An exciton moving across a magnetic field

An electron and a hole with mass ratio m_h/m_e = 4 have pseudomomentum K = 0.2 across a field B = 0.2, which puts their guiding centres K/B = 1 apart. In units with reduced mass and Coulomb coupling 1, their relative motion has H = ½(p + A)² + 0.0032(x − 1)² + 0.0032y² − 1/r, with A = (−0.06y, 0.06x, 0). Enclose E, the lowest level with even parity under z → −z, in the 3D continuum.

Bounds, including intermediate ones, are rounded outwards (lower ones down, upper ones up). Gaps and percentages come from the printed numbers.

Expanded, H = H₀ − 1/r with H₀ = ½p² + 0.005ρ² − 0.0064x + 0.06L_z + 0.0032, where ρ² = x² + y². Its normal modes have Ω⁴ − 0.0272Ω² + 4.096e-5 = 0, or Ω = 0.04 and 0.16, and motion along z is free. So its spectrum in the sector starts at E₀ = 0.1.

By the diamagnetic inequality, 0.4965(p + A)² − 1/r ≥ −0.5/0.993. The rest of H is at least 0.0067, so E ≥ −0.4969. Giving 0.305p² to the attraction puts its level n = 1 at −0.5/0.61. Then H₀ − 0.305p² has Ω⁴ − 0.015Ω² + 9.000e-8 = 0, or Ω = 0.002450 and 0.1224; and a classical minimum of −0.02342, so it's at least 0.0390. Together, E ≥ −0.7807. From above, the trial function e^(−λr) with nℓ, m = 1s, 0 has ⟨H⟩ = 0.5λ² − λ + 0.0032 + 0.01/λ², and λ = 1 gives E ≤ −0.4868.

To prove E ≥ ε, show that H − ε has no negative eigenvalue. For a share t of the kinetic energy, write H − ε = [t(p² + λ²)/2 − 1/r] + W. The bracket is diagonal in the Sturmians, which are Coulomb functions with the common exponent λ and ⟨1/r⟩ = 1. Its entries are tλn − 1, with n = radial nodes + ℓ + 1, so only the first few are negative. If W ≥ 0, then W ≥ WP(PWP)⁻¹PW for any projector P (Aronszajn), and with P on a few Sturmians that leaves a finite matrix. For one function φ, with w = ⟨s, Wφ⟩ on each Sturmian s, the determinant changes sign, so that one negative eigenvalue is lifted, if ⟨φ, Wφ⟩ + Σw²/(tλn − 1) < 0. Sturmians left out of a table have w = 0.

Take t = 0.63, λ = 1.2 and ε = −0.5. Then H₀ − 0.315p² has Ω⁴ − 0.0146Ω² + 1.000e-8 = 0, or Ω = 8.27625e-4 and 0.120828; and a classical minimum of −0.072576, so it's at least −0.011749. That is at least ε + tλ²/2 = −0.0464, so W ≥ 0. For the single Sturmian φ with nℓ, m = 1s, 0, which L_z annihilates,
  Wφ = [0.444/r − 0.2168 + 0.005ρ² − 0.0064x]φ.
The table has each operator's element between s and φ at λ = 1. By scaling, w is their sum with the weights −0.2168/1.2 ≈ −0.18067, 0.005/1.2³ ≈ 0.0028935 and −0.0064/1.2² ≈ −0.0044444, plus 0.444 for s = φ.
s (nℓ, m) | overlap | ρ² | x | w | tλn − 1 | w²/(tλn − 1)
1s, 0 | 1 | 2 | 0 | 0.2691 | −0.244 | −0.2968
2s, 0 | −√2/2 | −3√2 | 0 | 0.1155 | 0.512 | 0.02606
2p, 1 | 0 | 0 | −1 | 0.004444 | 0.512 | 3.9e-5
2p, −1 | 0 | 0 | 1 | −0.004444 | 0.512 | 3.9e-5
3s, 0 | 0 | 2√3 | 0 | 0.01002 | 1.268 | 7.9e-5
3p, 1 | 0 | 0 | 1/2 | −0.002222 | 1.268 | 3.9e-6
3p, −1 | 0 | 0 | −1/2 | 0.002222 | 1.268 | 3.9e-6
3d, 0 | 0 | −√6 | 0 | −0.007088 | 1.268 | 4.0e-5
4s, 0 | 0 | −1 | 0 | −0.002894 | 2.024 | 4.1e-6
4d, 0 | 0 | 1 | 0 | 0.002894 | 2.024 | 4.1e-6
The last column and ⟨φ, Wφ⟩ = 0.2691 add up to −0.0014 < 0. That lifts the bracket's only negative entry, so E ≥ −0.5.

A mixture φ = Σ c·s does better, at t = 0.63, λ = 1.2 and ε = −0.488. Then H₀ − 0.315p² has Ω⁴ − 0.0146Ω² + 1.000e-8 = 0, or Ω = 8.27625e-4 and 0.120828; and a classical minimum of −0.072576, so it's at least −0.011749. That covers ε + tλ²/2 = −0.0344. With ⟨X⟩ for ⟨s, Xφ⟩ at λ = 1.2,
  w = ⟨s, Wφ⟩ = 0.444·n·c − 0.2288⟨1⟩ + 0.005⟨ρ²⟩ − 0.0064⟨x⟩, as L_z annihilates φ.
s (nℓ, m) | c | ⟨1⟩ | ⟨ρ²⟩ | ⟨x⟩ | w | tλn − 1 | w²/(tλn − 1)
1s, 0 | 8 | 7.2559 | 11.714 | 0 | 1.9504 | −0.244 | −15.590
2s, 0 | −1 | −6.3807 | −27.744 | 0 | 0.43318 | 0.512 | 0.36649
2p, 1 | 0 | 0 | 0 | −7.0287 | 0.044984 | 0.512 | 0.00395
2p, −1 | 0 | 0 | 0 | 7.0287 | −0.044984 | 0.512 | 0.00395
3s, 0 | 0 | 1.02062 | 27.3777 | 0 | −0.096629 | 1.268 | 0.00736
3p, 1 | 0 | 0 | 0 | 4.7420 | −0.030349 | 1.268 | 7.26e-4
3p, −1 | 0 | 0 | 0 | −4.7420 | 0.030349 | 1.268 | 7.26e-4
3d, 0 | 0 | 0 | −16.352 | 0 | −0.081760 | 1.268 | 0.00527
4s, 0 | 0 | 0 | −11.9953 | 0 | −0.059977 | 2.024 | 0.00178
4p, 1 | 0 | 0 | 0 | −0.77641 | 0.0049690 | 2.024 | 1.22e-5
4p, −1 | 0 | 0 | 0 | 0.77641 | −0.0049690 | 2.024 | 1.22e-5
4d, 0 | 0 | 0 | 9.5401 | 0 | 0.047701 | 2.024 | 0.00112
5s, 0 | 0 | 0 | 1.83002 | 0 | 0.0091501 | 2.78 | 3.01e-5
5d, 0 | 0 | 0 | −1.5311 | 0 | −0.0076555 | 2.78 | 2.11e-5
Here Σ cw = 15.17 and the last column sums to −15.20. Their total is negative, so E ≥ −0.488.

Now P takes all Sturmians with n ≤ N. The upper bound is Rayleigh–Ritz's in the same shells, with its own λ, and both are checked in interval arithmetic.
N | functions | λ | t | lower | upper | gap/binding | seconds, given λ
1 | 1 | 1 | 0.63 | −0.4886 | −0.48680 | 0.0031 | 0.01
2 | 4 | 1.2 | 0.63 | −0.487349 | −0.487194 | 2.6e-4 | 0.02
3 | 10 | 1 | 0.63 | −0.4872668 | −0.4872551 | 2.0e-5 | 0.02
5 | 35 | 1 | 0.63 | −0.487260797 | −0.487260746 | 8.7e-8 | 0.02
The binding energy obeys 0.587260746 ≤ E₀ − E ≤ 0.587260797, and relative gaps use its lower end. The earlier lower bounds fall short of the best upper one by 1.6% (diamagnetic inequality), 50% (shared kinetic energy), 2.2% (one-function projection) and 0.13% (mixture).

Perturbation theory from −1/2 adds 0.0132 at first order, and −3.583e-4 (ℓ = 0), −9.216e-5 (ℓ = 1) and −8.333e-5 (ℓ = 2) at second order. Its total, −0.4873338, is below the best lower bound by 0.012% of the binding energy.

The best Ritz function's moments (uncertified), with the first trial's in brackets, are ⟨1/r⟩ ≈ 1.02 (1.00), ⟨x²⟩ ≈ 0.930 (1.00), ⟨y²⟩ ≈ 0.929 (1.00), ⟨z²⟩ ≈ 0.968 (1.00), ⟨x⟩ ≈ 0.0248 (0) and ⟨L_z⟩ ≈ −4.56e-5 (0). The weights of ℓ = 0, 1 and 2 are 0.99972, 1.8e-4 and 1.0e-4.

Other levels, bounded the same way:
sector | level | lower | upper | level − E ≥ | ≤
odd in z | 1 | −0.08296 | −0.08294 | 0.40430 | 0.40433

Varying m_h/m_e, which leaves E₀ the same:
m_h/m_e | binding at least | at most
1.25 | 0.58562 | 0.58563
2 | 0.58608 | 0.58609
4 | 0.58726 | 0.58727
5 | 0.58765 | 0.58768